From D towards DQG, one inequality at a time: oxaziridine (CH₃NO), (4e, 4o)

The model geometry is C1, with these bond lengths in Å: C–N 1.41; C–O 1.38; N–O 1.42; C–H1 1.09; C–H2 1.09; N–H3 1.02. Angles: H1–C–N 120°, H2–C–N 116°, H3–N–C 113°. Dihedrals: O–C–N–H3 98°, H1–C–N–O −106°, H2–C–N–O 107°. H is the Coulomb Hamiltonian of 4 electrons in the 4 natural orbitals of a singlet CASSCF/def2-SVP solution, with 10 inner orbitals kept full. This finite model is defined by its integrals in double precision, and its lower bounds say nothing about the continuum.

Orbitals (main atomic weights):
1: σ(C–H1); H1 1s 44%, C 2p 41%
2: σ(N–O); O 2p 56%, N 2p 42%
3: σ*(N–O); N 2p 48%, O 2p 38%
4: σ*(C–H1); H1 1s 53%, C 2p 25%

The determinant Φ with occupations |2200⟩ lies at −168.6767 hartree. E is H's lowest singlet eigenvalue, in millihartree (mEh) from there, and −E will be called the correlation energy. Starting from the D lower bound, how much does each short violated inequality of type Q or G buy?

Energy bounds are rounded outwards (lower ones down, upper ones up). The gaps and percentages that follow come from the printed numbers.

⟨H⟩ is linear in the one- and two-electron density matrices (the moments), so its minimum under conditions that every state obeys is a lower bound, here certified in interval arithmetic. The minimizing moments are called the optimum. With annihilators a, occupations n = a†a and their total N, ⟨B†B⟩ ≥ 0 for any linear combination B of monomials aa (D), a†a† (Q) or a†a (G). The moments are spin-invariant, and obey the sum rules ⟨X(N − 4)⟩ = ⟨XS_z⟩ = 0 for X = 1 or a†a.

Full CI (20 singlet functions) gives a state Ψ with the leading weights |2200⟩ 0.968, |2020⟩ 0.023, |0202⟩ 0.0084, |0022⟩ 0.00020 and occupations 1.983, 1.953, 0.047, 0.017. Ψ proves E ≤ −49.0854 and is numerically exact, so a lower bound's gap to that is its own slack. D gives E ≥ −779.6, a gap of 1488% of the correlation energy, and DQG gives E ≥ −49.0899 (0.0092%, in 0.02 s). Each step below finds a few monomials that expose a violation in the last optimum, imposes the condition on all their combinations (a small block of its matrix), and minimizes again. Progress is given as a share of the way from D to DQG. Moments are uncertified, and those of the D optimum include the occupations 1.997, 1.988, 0.011, 0.003.

Step 1. The optimum violates Q on orbital 1 [σ(C–H1)]. For B = a†₁↑a†₁↓, B†B = (1−n₁↑)(1−n₁↓) = 1 − n₁↑ − n₁↓ + n₁↑n₁↓ has the mean 0.009 in Ψ, but −0.979 in that optimum. Then E ≥ −193.6, up by 586.0, and 80% of the way.

Step 2. The optimum violates G on orbitals 1 [σ(C–H1)] and 2 [σ(N–O)]. Take B₁ = a†₂↑a₁↓ and B₂ = a†₁↑a₂↓.
rounded mean of | Ψ | after step 1
B₁†B₁ = n₁↓(1−n₂↑) = n₁↓ − n₁↓n₂↑ | 0.023 | −0.011
B₂†B₂ = (1−n₁↑)n₂↓ = n₂↓ − n₁↑n₂↓ | 0.008 | −0.018
B₁†B₂ = a†₁↓a₂↑a†₁↑a₂↓ = −a†₁↑a†₁↓a₂↓a₂↑ | 0.000 | 0.954
The last column's −0.018 for B₂ is already impossible, and the cross term makes it worse. For B = B₁ − B₂, ⟨B†B⟩ = −0.011 − 0.018 − 2×0.954 = −1.937, against 0.031 in Ψ. Then E ≥ −153.1, up by 40.5, and 86% of the way.

Step 3. The optimum violates G on orbitals 1 [σ(C–H1)] and 2 [σ(N–O)]. Take B₁ = a†₂↑a₂↓ and B₂ = a†₂↑a₁↓.
rounded mean of | Ψ | after step 2
B₁†B₁ = (1−n₂↑)n₂↓ = n₂↓ − n₂↑n₂↓ | 0.000 | 0.022
B₂†B₂ = n₁↓(1−n₂↑) = n₁↓ − n₁↓n₂↑ | 0.023 | 0.000
B₁†B₂ = (1 − n₂↑)a†₂↓a₁↓ | −0.001 | 0.490
For B = B₁ − B₂, the last column gives ⟨B†B⟩ = 0.022 + 0.000 − 2×0.490 = −0.958, against 0.025 in Ψ. Then E ≥ −80.5, up by 72.6, and 96% of the way.

Step 4. The optimum violates Q on orbitals 2 [σ(N–O)] and 3 [σ*(N–O)]. Take B₁ = a†₂↑a†₂↓ and B₂ = a†₂↑a†₃↓.
rounded mean of | Ψ | after step 3
B₁†B₁ = (1−n₂↑)(1−n₂↓) = 1 − n₂↑ − n₂↓ + n₂↑n₂↓ | 0.023 | 0.008
B₂†B₂ = (1−n₂↑)(1−n₃↓) = 1 − n₂↑ − n₃↓ + n₂↑n₃↓ | 0.000 | 0.000
B₁†B₂ = −(1 − n₂↑)a†₃↓a₂↓ | 0.000 | 0.071
In the last column B₂ has a mean square of about zero, which by Cauchy–Schwarz leaves no room for such a cross term. For B = B₁ − B₂, ⟨B†B⟩ = 0.008 + 0.000 − 2×0.071 = −0.134, against 0.023 in Ψ. Then E ≥ −73.1, up by 7.4, and 97% of the way.

Step 5. The optimum violates G on orbitals 1 [σ(C–H1)], 2 [σ(N–O)] and 4 [σ*(C–H1)]. Take B₁ = a†₂↑a₁↓ and B₂ = a†₂↑a₄↓.
rounded mean of | Ψ | after step 4
B₁†B₁ = n₁↓(1−n₂↑) = n₁↓ − n₁↓n₂↑ | 0.023 | 0.005
B₂†B₂ = (1−n₂↑)n₄↓ = n₄↓ − n₂↑n₄↓ | 0.000 | 0.002
B₁†B₂ = (1 − n₂↑)a†₁↓a₄↓ | 0.000 | 0.044
In the last column the cross term's size exceeds the Cauchy–Schwarz limit √(0.005×0.002) = 0.003. For B = B₁ − B₂, ⟨B†B⟩ = 0.005 + 0.002 − 2×0.044 = −0.081, against 0.023 in Ψ. Then E ≥ −70.8, up by 2.3, and 97% of the way.

Step 6. The optimum violates Q on orbitals 2 [σ(N–O)] and 3 [σ*(N–O)]. Take B₁ = a†₃↑a†₃↓ and B₂ = a†₂↑a†₂↓.
rounded mean of | Ψ | after step 5
B₁†B₁ = (1−n₃↑)(1−n₃↓) = 1 − n₃↑ − n₃↓ + n₃↑n₃↓ | 0.976 | 0.986
B₂†B₂ = (1−n₂↑)(1−n₂↓) = 1 − n₂↑ − n₂↓ + n₂↑n₂↓ | 0.023 | 0.015
B₁†B₂ = a₃↓a₃↑a†₂↑a†₂↓ = a†₂↑a†₂↓a₃↓a₃↑ | −0.151 | −0.188
For B = B₁ + 4B₂, the last column gives ⟨B†B⟩ = 0.986 + 16×0.015 − 8×0.188 = −0.278, against 0.136 in Ψ. Then E ≥ −64.1, up by 6.7, and 98% of the way.

Step 7. The optimum violates G on orbitals 1 [σ(C–H1)], 2 [σ(N–O)] and 3 [σ*(N–O)]. Take B₁ = a†₂↑a₃↓ and B₂ = a†₁↑a₂↓.
rounded mean of | Ψ | after step 6
B₁†B₁ = (1−n₂↑)n₃↓ = n₃↓ − n₂↑n₃↓ | 0.023 | 0.030
B₂†B₂ = (1−n₁↑)n₂↓ = n₂↓ − n₁↑n₂↓ | 0.008 | 0.000
B₁†B₂ = a†₃↓a₂↑a†₁↑a₂↓ = −a†₁↑a†₃↓a₂↓a₂↑ | 0.000 | −0.127
In the last column B₂ has a mean square of about zero, which by Cauchy–Schwarz leaves no room for such a cross term. For B = B₁ + B₂, ⟨B†B⟩ = 0.030 + 0.000 − 2×0.127 = −0.224, against 0.031 in Ψ. Then E ≥ −63.0, up by 1.1, and 98% of the way.

Step 8. The optimum violates Q on orbitals 1 [σ(C–H1)] and 4 [σ*(C–H1)]. Take B₁ = a†₄↑a†₄↓ and B₂ = a†₁↑a†₁↓.
rounded mean of | Ψ | after step 7
B₁†B₁ = (1−n₄↑)(1−n₄↓) = 1 − n₄↑ − n₄↓ + n₄↑n₄↓ | 0.991 | 0.991
B₂†B₂ = (1−n₁↑)(1−n₁↓) = 1 − n₁↑ − n₁↓ + n₁↑n₁↓ | 0.009 | 0.000
B₁†B₂ = a₄↓a₄↑a†₁↑a†₁↓ = a†₁↑a†₁↓a₄↓a₄↑ | −0.092 | −0.143
In the last column B₂ has a mean square of about zero, which by Cauchy–Schwarz leaves no room for such a cross term. For B = B₁ + 5B₂, ⟨B†B⟩ = 0.991 + 25×0.000 − 10×0.143 = −0.439, against 0.296 in Ψ. Then E ≥ −59.4, up by 3.6, and 99% of the way.

Step 9. The optimum violates Q on orbitals 1 [σ(C–H1)], 2 [σ(N–O)] and 3 [σ*(N–O)]. Take B₁ = a†₁↑a†₂↓ and B₂ = a†₁↓a†₃↑.
rounded mean of | Ψ | after step 8
B₁†B₁ = (1−n₁↑)(1−n₂↓) = 1 − n₁↑ − n₂↓ + n₁↑n₂↓ | 0.000 | 0.002
B₂†B₂ = (1−n₁↓)(1−n₃↑) = 1 − n₁↓ − n₃↑ + n₁↓n₃↑ | 0.008 | −0.005
B₁†B₂ = a₂↓a₁↑a†₁↓a†₃↑ = a†₁↓a†₃↑a₂↓a₁↑ | 0.000 | 0.017
The last column's −0.005 for B₂ is already impossible, and the cross term makes it worse. For B = B₁ − B₂, ⟨B†B⟩ = 0.002 − 0.005 − 2×0.017 = −0.037, against 0.008 in Ψ. Then E ≥ −57.2, up by 2.2, and 99% of the way.

Step 10. The optimum violates G on orbitals 1 [σ(C–H1)], 2 [σ(N–O)] and 4 [σ*(C–H1)]. Take B₁ = a†₂↑a₄↓ and B₂ = a†₁↑a₁↓.
rounded mean of | Ψ | after step 9
B₁†B₁ = (1−n₂↑)n₄↓ = n₄↓ − n₂↑n₄↓ | 0.000 | 0.007
B₂†B₂ = (1−n₁↑)n₁↓ = n₁↓ − n₁↑n₁↓ | 0.000 | −0.002
B₁†B₂ = a†₄↓a₂↑a†₁↑a₁↓ = a†₁↑a†₄↓a₂↑a₁↓ | 0.000 | 0.021
The last column's −0.002 for B₂ is already impossible, and the cross term makes it worse. For B = B₁ − B₂, ⟨B†B⟩ = 0.007 − 0.002 − 2×0.021 = −0.037, against 0.000 in Ψ. Then E ≥ −55.5, up by 1.7, and 99.1% of the way.

Some later steps, taken in the same way:
step | type | the block's lowest eigenvalue | E ≥ | of the way | gap over −E
15 | Q | −0.0083 | −52.3 | 99.6% | 6.5%
20 | G | −0.0046 | −50.7 | 99.8% | 3.3%
30 | G | −0.0011 | −49.6 | 99.9% | 1.0%
40 | G | −0.000093 | −49.4 | 99.96% | 0.64%

At step 10, withdrawing the block of step 1, 2, 3, 4, 5, 6, 7, 8, 9 or 10 would cost under 0.1, 5.1, 74.9, 0.4, 1.5, 10.7, 0.7, 7.5, 0.2 or 1.7 mEh. After step 40, the whole matrices still have an eigenvalue of −0.0011 in Q and −0.0053 in G.